Sum-rule bounds on the frontier π polarizability of 2-picoline

2-Picoline, C₆H₇N, has the SMILES Cc1ccccn1, whose order numbers its heavy atoms. Its heavy atoms are held planar, with these (x, y, z) in Å and their images under x → −x: C1 (0, −0.18, 2.22), C2 (0, −0.14, 0.72), C3 (0, 1.08, 0.02), C4 (0, 1.08, −1.37), C5 (0, −0.15, −2.04), C6 (0, −1.31, −1.27), N7 (0, −1.32, 0.07), H on C1 (0, −1.22, 2.56), H on C1 (−0.88, 0.32, 2.64). The other hydrogens lie on the outer bisectors, with C–H = 1.09 Å. π means odd in x. Ĥ is the Coulomb Hamiltonian of 8 π electrons (42 more are frozen) in 8 orbitals: π₁² π₂² π₃² π₄² of Hartree–Fock (RHF) in cc-pVDZ, and the 4 virtual π combinations closest to the STO-3G space. Its rounded integrals define a finite-basis problem, not the continuum one. Energies are in Eh, with totals counted from E(RHF) = −285.757 Eh. The Fock levels are π₁ −0.582 (38% on C1), π₂ −0.513, π₃ −0.376 (34% on C4), π₄ −0.332 (28% on C5), π₅ 0.214 (33% on C4), π₆ 0.230 (31% on C6), π₇ 0.443 (19% each on C4 and C5) and π₈ 0.658. Percentages are uncertified weights of orbitals on atoms and, below, of vectors in excitations i → a of the RHF determinant (only the largest are listed).

ψ is the lowest of 1764 ¹A′ states (in Cs). An excited state n, at ω above it, has strength s = |⟨n|Z|ψ⟩|², where Z sums the electrons' coordinates. Bound α_zz = 2Σs/ω, and likewise α_yy, in atomic units, from the sums m_k = Σsωᵏ, which are expectation values in ψ, and a sharp floor under ω. Bounds are rounded outwards. Widths are taken from the printed bounds; other table entries, intermediate steps and diagnostics use unrounded values.

Z takes ψ into 1763 excited ¹A′ states, as 37% π₄ → π₅, 29% π₃ → π₆ and 9.4% π₄ → π₆. The lowest (45% π₄ → π₅) has ω ≥ Δ = 0.240. Both ψ and Δ come from an untimed diagonalization, and are then verified. The sums are m₀ = 5.28262, m₁ = 2.40949, m₂ = 1.17604 and m₃ = 0.636852. Putting every ω at Δ gives Unsöld's α_zz ≤ 2m₀/Δ = 10.565/0.240 ≈ 44.1. The mean is a₁ = m₁/m₀ = 0.45612, so by convexity α_zz ≥ 10.565/0.45612 ≈ 23.1. With the variance b₁² = m₂/m₀ − a₁² ≈ 0.01458, the worst case is a 2×2 matrix with elements a₁, b₁ and a* that has one level at Δ. That needs a* = 0.240 + 0.01458/(0.45612 − 0.240) ≈ 0.3075, so α_zz ≤ 10.565/(0.45612 − 0.01458/0.3075) ≈ 25.9. From m₃ the true element is a₂ ≈ 0.8478, and 10.565/(0.45612 − 0.01458/0.8478) ≈ 24.07 is a lower bound again. In general the sums through m_2k fix k Lanczos steps, and α_zz = 2m₀/(a₁ − b₁²/(a₂ − b₂²/…)). As the derivatives of 1/ω alternate in sign, this is too low when cut off after a_k (Gauss), and too high when closed by the a* that puts a pole at Δ (Radau):
k | a_k | b_k | a* | α_zz ≥ | ≤ | width/middle
1 | 0.4561 | 0.1208 | 0.3075 | 23.1 | 25.9 | 11%
2 | 0.8478 | 0.2271 | 0.3354 | 24.07 | 24.29 | 0.91%
3 | 1.040 | 0.6033 | 0.7567 | 24.129 | 24.187 | 0.24%
4 | 1.059 | 0.4785 | 0.9972 | 24.161 | 24.178 | 0.070%
5 | 1.542 | 0.6600 | 1.039 | 24.1705 | 24.1753 | 0.020%

The 5 steps take 9 ms. At k = 2, Gauss puts the rounded strengths 4.890 at 0.422 and 0.393 at 0.882, and Radau 0.236 at 0.240, 4.791 at 0.440 and 0.256 at 0.959. The uncertified spectrum's main lines are 0.313 at 0.391 (23% π₄ → π₆), 0.444 at 0.432 (23% π₃ → π₅) and 3.69 at 0.432 (35% π₃ → π₅). Radau's pole at Δ gives 8.1% of its bound, but the real level only 2.5% of α_zz. The upper side has 51% of the unrounded slack. The oscillator strengths sum to 2m₁ = 4.82, against 8 active electrons.

Y takes ψ into 1763 excited ¹A′ states, as 32% π₃ → π₅, 32% π₄ → π₆ and 8.6% π₄ → π₅. The lowest (45% π₄ → π₅) has ω ≥ Δ = 0.240. Here m₀ = 4.750, so α_yy ≤ 9.500/0.240 ≈ 39.6, and then:
k | a_k | b_k | a* | α_yy ≥ | ≤ | width/middle
1 | 0.5005 | 0.1706 | 0.3517 | 18.9 | 22.8 | 19%
2 | 0.8666 | 0.1667 | 0.2940 | 20.34 | 20.53 | 0.93%
3 | 1.194 | 0.5498 | 0.5760 | 20.388 | 20.422 | 0.17%

By each table's last row, the difference α_zz − α_yy lies in [3.7485, 3.7873], and its sign is settled at k = 1. At a frequency ν < 0.240, 2/ω becomes 1/(ω − ν) + 1/(ω + ν). At k = 5, the ν² coefficient of α_zz lies in [137.25, 138.15], and α_zz(ν) in:
ν | k = 1 | k = 2 | k = 5
0.072 | [23.7, 27.2] | [24.77, 25.08] | [24.906, 24.917]
0.14 | [25.5, 32.5] | [26.96, 27.77] | [27.244, 27.305]
0.22 | [30.1, 84.3] | [32.7, 42.0] | [34.0, 36.2]

Changing C1–C2 from 1.50 Å (moving its two sides rigidly), with new orbitals:
C1–C2 | Δ | m₀ | a₁ | b₁ | α_zz at k = 1 | at k = 5
1.30 Å | 0.238 | 5.671 | 0.4402 | 0.111 | [25.7, 28.5] | [26.8033, 26.8104]
1.70 Å | 0.240 | 5.039 | 0.4661 | 0.129 | [21.6, 24.4] | [22.6486, 22.6522]
1.80 Å | 0.240 | 4.956 | 0.4693 | 0.132 | [21.1, 24.0] | [22.1597, 22.1629]

So α_zz falls at each step from 1.30 Å to 1.80 Å.